A lower bound worked in full for H₂PS⁺ with P–H at 2.4 Å, (4e, 4o)

The model geometry is planar C2v, with these bond lengths in Å: P–S 1.87; each P–H 1.42. Angle: H1–P–H2 112°. From there P–H1 and P–H2 are set to 2.4 Å, the pieces moving rigidly. H is the Coulomb Hamiltonian of 4 electrons in the 4 natural orbitals of a ¹A₁ CASSCF/def2-SVP solution, with 14 inner orbitals (8 a₁, 3 b₁, 3 b₂) kept full.

Orbitals (C2v labels; main atomic weights):
1 (a₁): on P; P 3s 53%, P 3p 33%
2 (b₂): σ(P–H); H 1s 80%, P 3p 13%
3 (a₁): σ*(P–H); H 1s 92%
4 (b₂): mixed; P 3p 53%, H 1s 18%, non-valence 14%

With E_pq = Σ_σ a†_pσ a_qσ, and leaving out the constant energy of the nuclei and inner orbitals, H = Σ h_pq E_pq + ½ Σ (pq|rs)(E_pq E_rs − δ_qr E_ps). The integrals below, rounded to whole millihartrees (mEh), define this finite model, whose lower bounds say nothing about the continuum. Those not related to them by permutation symmetry are zero.
h₁₁ = −1797, h₂₂ = −1365, h₃₃ = −1296, h₄₄ = −1329, h₁₃ = 58, h₂₄ = 102
(11|11) = 467, (22|22) = 337, (33|33) = 374, (44|44) = 417, (11|22) = 269, (11|33) = 264, (11|44) = 418, (22|33) = 352, (22|44) = 282, (33|44) = 277
(12|12) = 36, (13|13) = 30, (14|14) = 74, (23|23) = 194, (24|24) = 54, (34|34) = 57
(11|13) = −61, (11|24) = −62, (12|14) = −33, (12|23) = 64, (12|34) = 39, (13|22) = 26, (13|24) = 34, (13|33) = 32, (13|44) = −43, (14|23) = −4, (14|34) = −20, (22|24) = 43, (23|34) = 99, (24|33) = 58, (24|44) = −52

Enclose its lowest singlet energy E by a trial state and a certificate short enough to check.

Energy bounds are rounded outwards (lower ones down, upper ones up), and floors on eigenvalues and the certificate's constant are rounded down. Gaps come from the printed energies.

The determinant Φ with occupations |2200⟩ has E₀ = 2h₁₁ + 2h₂₂ + (11|11) + (22|22) + 4(11|22) − 2(12|12) = −4516. These orthogonal functions have its spin:
E₃₂²Φ/2, with coupling to Φ (23|23) = 194, lies −2h₂₂ + 2h₃₃ − (22|22) + (33|33) − 4(11|22) + 4(11|33) + 2(12|12) − 2(13|13) = 167 above it
E₃₁E₄₂Φ, with squared norm 4 and coupling to Φ 4(13|24) − 2(14|23) = 144
E₄₁²Φ/2, with coupling to Φ (14|14) = 74
E₃₁²E₄₂²Φ/4, with coupling to Φ 0
On Φ and these, H − E₀ has the lower triangle [0; 194, 167; 144, −70, 1978; 74, 0, −70, 902; 0, 74, 144, 194, 1051]. The coefficients 1, −0.65, −0.08, −0.09, 0.06 give E ≤ −4516 − 211.7911/1.4598 ≤ −4661.08. Full CI, which is numerically exact, gives E ≤ −4666.455, so the correlation energy E₀ − E is 150.455 mEh.

On 4 electrons, H is a sum over pairs of K = (h + h′)/3 + v, where h and h′ act on the pair's two electrons and v is their repulsion. A singlet has on average 3 singlet and 3 triplet pairs. Each costs at least K's lowest eigenvalue for its spin (the D condition). The normalized pair 11 has 2×(−1797)/3 + 467 = −731.0, and 12 has (−1797 − 1365)/3 + 269 ± 36. Here are K's blocks, as rounded lower triangles, each with a floor on its eigenvalues that was proved by exact elimination.
Singlet 11, 13, 22, 24, 33, 44: [−731.0; −58.9, −737.0; 36.0, 90.5, −573.0; −46.7, 35.0, 108.9, −562.0; 30.0, 72.6, 194.0, 140.0, −490.0; 74.0, −28.3, 54.0, −25.5, 57.0, −469.0] ≥ −834.8
Singlet 12, 14, 23, 34: [−749.0; −61.0, −550.0; 109.3, 73.0, −341.0; 30.0, −43.7, 191.0, −541.0] ≥ −808.0
Triplet 12, 14, 23, 34: [−821.0; 5.0, −698.0; 18.7, 5.0, −729.0; 38.0, −3.7, 7.0, −655.0] ≥ −832.3
Triplet 13, 24: [−797.0; 43.0, −670.0] ≥ −810.2
So E ≥ −3×834.8 − 3×832.3 = −5001.3, a gap of 223% of the correlation energy.

Holes give the Q condition. The full shell has the Fock elements F₁₁ = −1797 + 467 + 2×269 − 36 + 2×264 − 30 + 2×418 − 74 = 432, F₂₂ = −1365 + 337 + 2×269 − 36 + 2×352 − 194 + 2×282 − 54 = 494, F₃₃ = −1296 + 374 + 2×264 − 30 + 2×352 − 194 + 2×277 − 57 = 583, F₄₄ = −1329 + 417 + 2×418 − 74 + 2×282 − 54 + 2×277 − 57 = 857, F₁₃ = −49 and F₂₄ = 19, and the energy tr(h + F) = −3421. Its 4 holes have −F for h and the same repulsion, and form 3 singlet and 3 triplet pairs.
Singlet 11, 13, 22, 24, 33, 44: [179.0; −63.2, −44.3; 36.0, 90.5, 7.7; −46.7, 35.0, 51.9, −114.3; 30.0, 68.4, 194.0, 140.0, −14.7; 74.0, −28.3, 54.0, −82.5, 57.0, −154.3] ≥ −292.8
Singlet 12, 14, 23, 34: [−3.7; −101.3, 62.3; 106.3, 73.0, 187.0; 30.0, −46.7, 150.7, −146.0] ≥ −230.2
Triplet 12, 14, 23, 34: [−75.7; −35.3, −85.7; 21.7, 5.0, −201.0; 38.0, −6.7, 47.3, −260.0] ≥ −289.0
Triplet 13, 24: [−104.3; 43.0, −222.3] ≥ −236.4
So E ≥ −3421 − 3×292.8 − 3×289.0 = −5166.4, a gap of 332%.

Subtracting squares first does better. Let γ_pq = ⟨E_pq⟩ and Γ_pq,rs = Σ_στ ⟨a†_pσ a†_qτ a_sτ a_rσ⟩ = Γ_qp,sr = Γ_rs,pq in a real state, so that ⟨H⟩ = Σ h_pq γ_pq + ½ Σ (pr|qs) Γ_pq,rs. ‖B‖² is ⟨B†B⟩ summed over any spin components, P†_pq = a†_p↑a†_q↓ + a†_q↑a†_p↓ (one term if p = q), and σ_pq = a†_p σ a_q with Pauli's matrices.
s₁ = ‖P†₂₃ + 0.98P†₁₂ + 0.23P†₃₄‖² = 4.0266 − 0.9604γ₁₁ − 1.9604γ₂₂ − 1.0529γ₃₃ − 0.0529γ₄₄ − 1.96γ₁₃ − 0.46γ₂₄ + 0.9604Γ₁₂,₁₂ + 0.9604Γ₁₂,₂₁ + Γ₂₃,₂₃ + Γ₂₃,₃₂ + 0.0529Γ₃₄,₃₄ + 0.0529Γ₃₄,₄₃ + 1.96Γ₁₂,₂₃ + 1.96Γ₁₂,₃₂ + 0.4508Γ₁₂,₃₄ + 0.4508Γ₁₂,₄₃ + 0.46Γ₂₃,₃₄ + 0.46Γ₂₃,₄₃
s₂ = ‖P†₁₁ − 0.25P†₁₃ − 0.19P†₂₄ + 0.13P†₄₄‖² = 1.2141 − 1.0625γ₁₁ − 0.0361γ₂₂ − 0.0625γ₃₃ − 0.053γ₄₄ + 0.5γ₁₃ + 0.0494γ₂₄ + 0.5Γ₁₁,₁₁ + 0.0625Γ₁₃,₁₃ + 0.0625Γ₁₃,₃₁ + 0.0361Γ₂₄,₂₄ + 0.0361Γ₂₄,₄₂ + 0.00845Γ₄₄,₄₄ − 0.5Γ₁₁,₁₃ − 0.38Γ₁₁,₂₄ + 0.13Γ₁₁,₄₄ + 0.095Γ₁₃,₂₄ + 0.095Γ₁₃,₄₂ − 0.065Γ₁₃,₄₄ − 0.0494Γ₂₄,₄₄
s₃ = ‖σ₁₂ + 0.58σ₁₄‖² = 3γ₂₂ + 1.0092γ₄₄ + 3.48γ₂₄ − 2Γ₁₂,₁₂ − Γ₁₂,₂₁ − 0.6728Γ₁₄,₁₄ − 0.3364Γ₁₄,₄₁ − 2.32Γ₁₂,₁₄ − 1.16Γ₁₂,₄₁
s₄ = ‖E₁₄ − 0.6E₂₃ − 0.42E₃₂ + 0.16E₄₁‖² = 0.0256γ₁₁ + 0.1764γ₂₂ + 0.36γ₃₃ + γ₄₄ + 1.0256Γ₁₄,₄₁ + 0.5364Γ₂₃,₃₂ + 0.32Γ₁₁,₄₄ − 1.032Γ₁₂,₄₃ − 1.3344Γ₁₃,₄₂ + 0.504Γ₂₂,₃₃
s₅ = ‖σ₁₁ + 0.77σ₄₄ + 0.51σ₃₃‖² = 3γ₁₁ + 0.7803γ₃₃ + 1.7787γ₄₄ − 3Γ₁₁,₁₁ − 1.02Γ₁₃,₁₃ − 2.04Γ₁₃,₃₁ − 1.54Γ₁₄,₁₄ − 3.08Γ₁₄,₄₁ − 0.7803Γ₃₃,₃₃ − 0.7854Γ₃₄,₃₄ − 1.5708Γ₃₄,₄₃ − 1.7787Γ₄₄,₄₄
s₆ = ‖P†₂₂ + 0.7P†₃₃ + 0.63P†₁₃ + 0.41P†₁₁‖² = 2.4519 − 0.565γ₁₁ − γ₂₂ − 0.8869γ₃₃ − 1.3986γ₁₃ + 0.08405Γ₁₁,₁₁ + 0.3969Γ₁₃,₁₃ + 0.3969Γ₁₃,₃₁ + 0.5Γ₂₂,₂₂ + 0.245Γ₃₃,₃₃ + 0.5166Γ₁₁,₁₃ + 0.41Γ₁₁,₂₂ + 0.287Γ₁₁,₃₃ + 1.26Γ₁₃,₂₂ + 0.882Γ₁₃,₃₃ + 0.7Γ₂₂,₃₃
s₇ = ‖σ₄₄ + 0.7σ₁₁ + 0.63σ₂₂‖² = 1.47γ₁₁ + 1.1907γ₂₂ + 3γ₄₄ − 1.47Γ₁₁,₁₁ − 0.882Γ₁₂,₁₂ − 1.764Γ₁₂,₂₁ − 1.4Γ₁₄,₁₄ − 2.8Γ₁₄,₄₁ − 1.1907Γ₂₂,₂₂ − 1.26Γ₂₄,₂₄ − 2.52Γ₂₄,₄₂ − 3Γ₄₄,₄₄
s₈ = ‖E₃₃ − 0.98E₄₄ − 0.93E₁₁ + 0.9E₂₂‖² = 0.8649γ₁₁ + 0.81γ₂₂ + γ₃₃ + 0.9604γ₄₄ + 0.8649Γ₁₁,₁₁ − 1.674Γ₁₂,₁₂ − 1.86Γ₁₃,₁₃ + 1.8228Γ₁₄,₁₄ + 0.81Γ₂₂,₂₂ + 1.8Γ₂₃,₂₃ − 1.764Γ₂₄,₂₄ + Γ₃₃,₃₃ − 1.96Γ₃₄,₃₄ + 0.9604Γ₄₄,₄₄
s₉ = ‖P†₁₄ − 0.77P†₁₂ − 0.16P†₃₄‖² = 3.237 − 1.5929γ₁₁ − 0.5929γ₂₂ − 0.0256γ₃₃ − 1.0256γ₄₄ + 0.32γ₁₃ + 1.54γ₂₄ + 0.5929Γ₁₂,₁₂ + 0.5929Γ₁₂,₂₁ + Γ₁₄,₁₄ + Γ₁₄,₄₁ + 0.0256Γ₃₄,₃₄ + 0.0256Γ₃₄,₄₃ − 1.54Γ₁₂,₁₄ + 0.2464Γ₁₂,₃₄ − 1.54Γ₁₂,₄₁ + 0.2464Γ₁₂,₄₃ − 0.32Γ₁₄,₃₄ − 0.32Γ₁₄,₄₃

In ⟨H⟩ − 47.6s₁ − 164s₂ − 18.4s₃ − 62s₄ − 17.1s₅ − 62s₆ − 14.3s₇ − 17s₈ − 23s₉, these coefficients change:
constant: −4.0266×47.6 − 1.2141×164 − 2.4519×62 − 3.237×23 ≥ −617.25
γ₁₁: −1797 + 0.9604×47.6 + 1.0625×164 − 0.0256×62 − 3×17.1 + 0.565×62 − 1.47×14.3 − 0.8649×17 + 1.5929×23 ≈ −1593.98
γ₂₂: −1365 + 1.9604×47.6 + 0.0361×164 − 3×18.4 − 0.1764×62 + 62 − 1.1907×14.3 − 0.81×17 + 0.5929×23 ≈ −1287.06
γ₃₃: −1296 + 1.0529×47.6 + 0.0625×164 − 0.36×62 − 0.7803×17.1 + 0.8869×62 − 17 + 0.0256×23 ≈ −1232.72
γ₄₄: −1329 + 0.0529×47.6 + 0.053×164 − 1.0092×18.4 − 62 − 1.7787×17.1 − 3×14.3 − 0.9604×17 + 1.0256×23 ≈ −1464.41
γ₁₃: 116 + 1.96×47.6 − 0.5×164 + 1.3986×62 − 0.32×23 ≈ 206.65
γ₂₄: 204 + 0.46×47.6 − 0.0494×164 − 3.48×18.4 − 1.54×23 ≈ 118.34
Γ₁₁,₁₁: 233.5 − 0.5×164 + 3×17.1 − 0.08405×62 + 1.47×14.3 − 0.8649×17 ≈ 203.91
Γ₁₂,₁₂: 269 − 0.9604×47.6 + 2×18.4 + 0.882×14.3 + 1.674×17 − 0.5929×23 ≈ 287.52
Γ₁₂,₂₁: 36 − 0.9604×47.6 + 18.4 + 1.764×14.3 − 0.5929×23 ≈ 20.27
Γ₁₃,₁₃: 264 − 0.0625×164 + 1.02×17.1 − 0.3969×62 + 1.86×17 ≈ 278.2
Γ₁₃,₃₁: 30 − 0.0625×164 + 2.04×17.1 − 0.3969×62 ≈ 30.03
Γ₁₄,₁₄: 418 + 0.6728×18.4 + 1.54×17.1 + 1.4×14.3 − 1.8228×17 − 23 ≈ 422.75
Γ₁₄,₄₁: 74 + 0.3364×18.4 − 1.0256×62 + 3.08×17.1 + 2.8×14.3 − 23 ≈ 86.31
Γ₂₂,₂₂: 168.5 − 0.5×62 + 1.1907×14.3 − 0.81×17 ≈ 140.76
Γ₂₃,₂₃: 352 − 47.6 − 1.8×17 = 273.8
Γ₂₃,₃₂: 194 − 47.6 − 0.5364×62 ≈ 113.14
Γ₂₄,₂₄: 282 − 0.0361×164 + 1.26×14.3 + 1.764×17 ≈ 324.09
Γ₂₄,₄₂: 54 − 0.0361×164 + 2.52×14.3 ≈ 84.12
Γ₃₃,₃₃: 187 + 0.7803×17.1 − 0.245×62 − 17 ≈ 168.15
Γ₃₄,₃₄: 277 − 0.0529×47.6 + 0.7854×17.1 + 1.96×17 − 0.0256×23 ≈ 320.64
Γ₃₄,₄₃: 57 − 0.0529×47.6 + 1.5708×17.1 − 0.0256×23 ≈ 80.75
Γ₄₄,₄₄: 208.5 − 0.00845×164 + 1.7787×17.1 + 3×14.3 − 0.9604×17 ≈ 264.1
Γ₁₁,₁₃: −122 + 0.5×164 − 0.5166×62 ≈ −72.03
Γ₁₁,₂₂: 36 − 0.41×62 = 10.58
Γ₁₁,₂₄: −66 + 0.38×164 = −3.68
Γ₁₁,₃₃: 30 − 0.287×62 ≈ 12.21
Γ₁₁,₄₄: 74 − 0.13×164 − 0.32×62 = 32.84
Γ₁₂,₁₄: −124 + 2.32×18.4 + 1.54×23 ≈ −45.89
Γ₁₂,₂₃: 128 − 1.96×47.6 ≈ 34.7
Γ₁₂,₃₂: 52 − 1.96×47.6 ≈ −41.3
Γ₁₂,₃₄: 68 − 0.4508×47.6 − 0.2464×23 ≈ 40.87
Γ₁₂,₄₁: −66 + 1.16×18.4 + 1.54×23 ≈ −9.24
Γ₁₂,₄₃: −8 − 0.4508×47.6 + 1.032×62 − 0.2464×23 ≈ 28.86
Γ₁₃,₂₂: 128 − 1.26×62 = 49.88
Γ₁₃,₂₄: 78 − 0.095×164 = 62.42
Γ₁₃,₃₃: 64 − 0.882×62 ≈ 9.32
Γ₁₃,₄₂: −8 − 0.095×164 + 1.3344×62 ≈ 59.15
Γ₁₃,₄₄: −40 + 0.065×164 = −29.34
Γ₁₄,₃₄: −86 + 0.32×23 = −78.64
Γ₁₄,₄₃: −40 + 0.32×23 = −32.64
Γ₂₂,₃₃: 194 − 0.504×62 − 0.7×62 ≈ 119.35
Γ₂₃,₃₄: 198 − 0.46×47.6 ≈ 176.1
Γ₂₃,₄₃: 116 − 0.46×47.6 ≈ 94.1
Γ₂₄,₄₄: −104 + 0.0494×164 ≈ −95.9
Sharing each, unrounded, among its equal moments gives new integrals, and a new K.
Singlet 11, 13, 22, 24, 33, 44: [−654.84; −2.22, −634.00; 10.58, 35.27, −576.53; −2.60, 60.79, 88.70, −508.96; 12.21, 55.30, 119.35, 140.01, −485.51; 32.84, −20.75, 54.00, −39.92, 57.00, −448.07] ≥ −660.17
Singlet 12, 14, 23, 34: [−652.55; −7.84, −510.41; 31.15, 73.00, −452.98; 34.87, −21.20, 154.83, −497.65] ≥ −660.12
Triplet 12, 14, 23, 34: [−693.10; 1.40, −683.03; 3.56, 5.00, −679.27; 6.01, 11.44, 21.28, −659.15] ≥ −694.22
Triplet 13, 24: [−694.05; 1.63, −677.19] ≥ −694.22
So E ≥ −617.25 − 3×660.17 − 3×694.22 = −4680.42, a gap of 9.3%, and with the short trial state −4680.42 ≤ E ≤ −4661.08.

What each square buys, with the weights optimized afresh each time:
square | E ≥ with those up to it | E ≥ with all but it
s₁ | −4945 | −4762.0
s₂ | −4863.2 | −4789.4
s₃ | −4834.1 | −4741.2
s₄ | −4791.7 | −4754.0
s₅ | −4773.8 | −4741.6
s₆ | −4746.8 | −4756.4
s₇ | −4729.9 | −4726.5
s₈ | −4705.2 | −4723.6
s₉ | −4680.1 | −4705.2

A semidefinite program over all squares of aa, a†a† and a†a (DQG) certifies −4667.795 (a gap of 0.89%, in 0.02 s). Adding T1 and T2′, the sums of two squares of cubic operators whose three-electron terms cancel, gives −4666.456 (exact but for rounding).